Rydberg blockade on a king's graph with vacancies (18 atoms), at detuning Δ = 1

18 atoms sit on a square grid of spacing 1 (dots are empty):
  .  1  2  .  3
  4  5  6  7  8
  9 10 11 12  .
  . 13 14  .  .
  . 15 16 17 18
A radius of 1.6 blockades 42 pairs. No such pair may be doubly excited. In units of half the Rabi frequency, H = −Σ σˣᵢ − Δk on the allowed configurations, where k counts excited atoms and Δ = 1. Bound the lowest energy E₀.

Bounds, including those on Hψ/ψ, ⟨k⟩ and the cliques' levels, are rounded outwards (lower ones down, upper ones up). Widths come from the printed bounds.

Keeping the blockade only inside the cliques {1,2}, {3,8}, {4,5,9,10}, {6,7,11,12}, {13,14,15,16}, {17,18} enlarges the space, which can only lower the energy. Each clique is then a superatom whose drive grows as √size, with lowest level −(1 + √(1 + 4×4))/2 > −2.562 and −(1 + √(1 + 4×2))/2 = −2, so E₀ ≥ −3×2.562 − 3×2 = −13.686.

Off-diagonal elements are ≤ 0, so E₀ ≥ min Hψ/ψ for any ψ > 0 (Barta). The N(k) configurations with k excitations leave at most F(k) atoms free to be excited. Take ψ = 0.73ᵏ. Then Hψ/ψ (last column) is lowest for an excited set that leaves the most free:
k | N | such a set | its free atoms | F | −k/0.73 − k − 0.73F ≥
0 | 1 | {} | {1…18} | 18 | −13.14
1 | 18 | {18} | {1…16} | 16 | −14.05
2 | 111 | {3,18} | {1,2,4,5,6,9…16} | 13 | −14.23
3 | 298 | {2,3,18} | {4,9…16} | 9 | −13.68
4 | 361 | {2,3,4,18} | {11…16} | 6 | −13.86
5 | 188 | {2,3,4,12,18} | {13,15,16} | 3 | −14.04
6 | 35 | {1,3,9,11,15,17} | {} | 0 | −14.22
So this ψ gives E₀ ≥ −14.23. From above, ψ = 0.85ᵏ weights the rows by N×0.7225ᵏ ≈ 1, 13.0, 57.9, 112, 98.4, 37.0, 4.98. The unrounded weights give ⟨k⟩ ≥ 3.309, so E₀ ≤ −(1 + 2/0.85)⟨k⟩ ≤ −11.09.

Now let ψ be any function of k. Barta gives E₀ ≥ −13.92 if every ratio r(k) = ψ(k+1)/ψ(k) has F(k)r(k) ≤ 13.92 − k − k/r(k−1). Rounding each down:
  r(0) = 13.92/18 → 0.7733
  r(1) = (13.92 − 1 − 1/0.7733)/16 → 0.7266
  r(2) = (13.92 − 2 − 2/0.7266)/13 → 0.7051
  r(3) = (13.92 − 3 − 3/0.7051)/9 → 0.7405
  r(4) = (13.92 − 4 − 4/0.7405)/6 → 0.753
  r(5) = (13.92 − 5 − 5/0.753)/3 → 0.7599
and finally 13.92 − 6 − 6/0.7599 ≈ 0.024 ≥ 0. This is a tridiagonal eigenproblem with squared off-diagonals (k+1)F(k) = 18, 32, 39, 36, 30, 18. Rayleigh's upper bound replaces F(k) by its mean (k+1)N(k+1)/N(k), giving 18, 2²×111/18 ≈ 24.7, 3²×298/111 ≈ 24.2, 4²×361/298 ≈ 19.4, 5²×188/361 ≈ 13.0, 6²×35/188 ≈ 6.70.

Barta's and Rayleigh's bounds, each optimized separately, with parameters counted after symmetry and widths relative to the 5.8001 that driving provably gains below −6:
  ψ(k), from the two tridiagonal eigenvalues (6 parameters): [−13.9181, −11.1645], 47%
  a factor per excited atom (18 parameters, 0.1 s): [−13.1544, −11.7362], 24%
  × a function of k (23 parameters): [−12.7379, −11.7446], 17%
  × a factor per free atom (38 parameters, 0.3 s): [−12.0600, −11.7943], 4.6%
  × pair factors at distance 2 in the blockade graph (82 parameters, 2 s): [−11.9465, −11.7970], 2.6%
  eigenvector (all 1012 configurations): [−11.8002, −11.8001]

Eigenvectors also give E₀ ≥ −10.9057 at Δ = 0.75 and −12.7698 at 1.25. By concavity in Δ, the ground state's ⟨k⟩ lies between 4(11.8001 − 10.9057) = 3.5776 and 4(12.7698 − 11.8001) = 3.8788.